Temple's bound for H₆⁵⁺ as a centred square pyramid

Nucleus 1 (charge 1) is at (0,0,0); nuclei 2–5 (charge 1) are at height z = 0, 3 from the z axis, at azimuths 0°, 90°, 180° and 270°; nucleus 6 (charge 1) is at (0,0,3.6). They are held fixed. An electron in ℝ³, at distances r₁, …, r₆ from them, has H = −½Δ − 1/r₁ − … − 1/r₆ in atomic units. We enclose its ground energy E from a trial function's mean ⟨H⟩ and variance σ².

Bounds are rounded outwards (lower ones down, upper ones up), and gaps come from the printed numbers. Each basis's ⟨H⟩ and Eckart's numerator are rounded up, and ρ and Eckart's denominator down.

The point group C₄v makes the sites within {2–5} equivalent. The distances, which the sums use unrounded, are
site | to 1 | to 2 | to 3 | to 4 | to 5 | to 6 | others' charge/distance, summed | ⟨H⟩ in its 1s orbital
1 | 0 | 3 | 3 | 3 | 3 | 3.6 | 1.61 | −2.10
2 | 3 | 0 | 4.24 | 6 | 4.24 | 4.69 | 1.18 | −1.68
6 | 3.6 | 4.69 | 4.69 | 4.69 | 4.69 | 0 | 1.13 | −1.63

The ground state has no node, so the group leaves it unchanged, and all trial functions below are invariant too. If ρ is at most the next level of that symmetry, then ⟨(H−E)(H−ρ)⟩ ≥ 0, so E ≥ ⟨H⟩ − σ²/(ρ − ⟨H⟩) once ⟨H⟩ < ρ. Birman–Schwinger with N Sturmian shells on each of the 6 sites and a bounded tail certifies these floors under the first three such levels:
N | lowest | second | third | time
2 | −3.57 | −3.56 | −3.55 | 20 ms
4 | −2.27 | −2.03 | −2.02 | 20 ms
6 | −2.16 | −1.73 | −1.69 | 30 ms
8 | −2.14 | −1.69 | −1.62 | 70 ms
12 | −2.14 | −1.67 | −1.60 | 0.4 s
16 | −2.129 | −1.667 | −1.590 | 2.9 s
So take ρ = −1.67.

As a first trial function u, add up
3e^(−0.1r₁²) + 10e^(−0.5r₁²) + 7e^(−3r₁²);
e^(−0.5rᵢ²) + e^(−3rᵢ²) for i = 2–5;
e^(−3r₆²).
With T = −½Δ and V = T − H, normalized u has ⟨T⟩ = 0.427, ⟨V⟩ = 2.521, ‖Tu‖² = 0.737, 2⟨Tu,Vu⟩ = 3.361 and ⟨V²⟩ = 7.252. So ⟨H⟩ is in [−2.094, −2.093] and σ² = ‖Hu‖² − ⟨H⟩² ≈ 0.737 − 3.361 + 7.252 − 4.383, from unrounded integrals, is at most 0.246, which gives E ≥ −2.094 − 0.246/0.423 ≥ −2.68.

Now give each site Gaussians with exponents 0.025×2.5ʲ, j = 0–31 for s, 1–10 for p, 1–6 for d and 2–4 for f, and keep their combinations of that symmetry; the interval integrals take 7.5 s. Temple uses the Ritz vector, and Lehmann's bound is Temple's maximized over the basis, which grows in j or in angular momentum, whichever gives the smaller σ². The split is the percentage of σ² within 0.12 of a site, from 0.12 to 1.2, and beyond 1.2 (uncertified).
basis | size | ⟨H⟩ | σ² ≤ | split | Temple | Lehmann | its gap/(−E)
s, j≤3 | 12 | −2.072 | 0.307 | 39/52/9 | −2.84 | −2.68 | 29%
s, j≤6 | 21 | −2.117 | 0.208 | 83/14/3 | −2.59 | −2.46 | 16%
s, j≤10 | 33 | −2.119 | 0.0506 | 78/9/13 | −2.24 | −2.23 | 5.2%
s, j≤15 | 48 | −2.1193 | 0.0156 | 27/30/43 | −2.155 | −2.151 | 1.5%
sp, j≤15 | 88 | −2.1265 | 0.00548 | 73/11/16 | −2.139 | −2.137 | 0.49%
sp, j≤20 | 103 | −2.12659 | 0.00203 | 27/31/42 | −2.1311 | −2.1298 | 0.15%
spd, j≤20 | 133 | −2.12698 | 0.000525 | 79/9/12 | −2.1282 | −2.1281 | 0.053%
spd, j≤25 | 148 | −2.126984 | 0.000159 | 31/29/40 | −2.12734 | −2.12727 | 0.013%
spdf, j≤25 | 166 | −2.126996 | 6.83×10⁻⁵ | 62/15/23 | −2.12715 | −2.12713 | 0.0063%
spdf, j≤31 | 184 | −2.1269962 | 3.05×10⁻⁵ | 15/34/51 | −2.127063 | −2.127048 | 0.0024%
In the last row Temple's bound is 3.05×10⁻⁵/0.457 ≈ 6.7×10⁻⁵ under ⟨H⟩, and beats the Sturmian floor −2.129.

Raising the top exponent from 6.1 to 238 divides σ² by 4.1 and lifts Temple's bound by 0.35, while the unrounded ⟨H⟩ moves by 0.001. A missing cusp costs variance in proportion to (charge × ψ)² at the site. The best ψ has |ψ| = 0.55 at {1}, |ψ| = 0.095 at {2–5} and |ψ| = 0.054 at {6}, which, counting every site, predicts shares of 89%, 10% and 1% (rounded to total 100%); within 0.12 of the sites, the row s, j≤6 has 89%, 10% and 1%.

Leaving out some of the 184 functions moves the two unrounded bounds as follows:
left out | ⟨H⟩ rises by | Lehmann falls by
j>10 | 6.0×10⁻⁶ | 0.070
exponents up to 0.0625 | 5.5×10⁻⁷ | 3.5×10⁻⁶
p | 0.0013 | 0.0061
d | 0.00034 | 0.0017
f | 1.2×10⁻⁵ | 0.00013
those on {1} | 0.060 | 0.082
those on {2–5} | 0.011 | 0.013
those on {6} | 0.00070 | 0.00036

The second level's floor from N = 2, −3.56, is under E itself and can't serve as ρ. With ρ = −2.03 from N = 4, Temple's last gap would be 0.00031 in place of 6.7×10⁻⁵. Ignoring symmetry, ρ couldn't exceed the first excited level, about −1.735 (uncertified), which would widen the gap at least 1.1-fold. Lehmann's method with two levels under ρ = −1.59 gives E ≥ −2.127040. Its floor for the second level of this symmetry, with the second Ritz value, puts that level in [−1.66347, −1.66325], which is [0.46352, 0.46379] above E. By Eckart's inequality, at most (⟨H⟩ − E)/(ρ − E) ≤ 4.4×10⁻⁵/0.457 ≤ 9.7×10⁻⁵ of the last Ritz vector's squared norm lies outside the true state. Altogether −2.12704 ≤ E ≤ −2.1269962.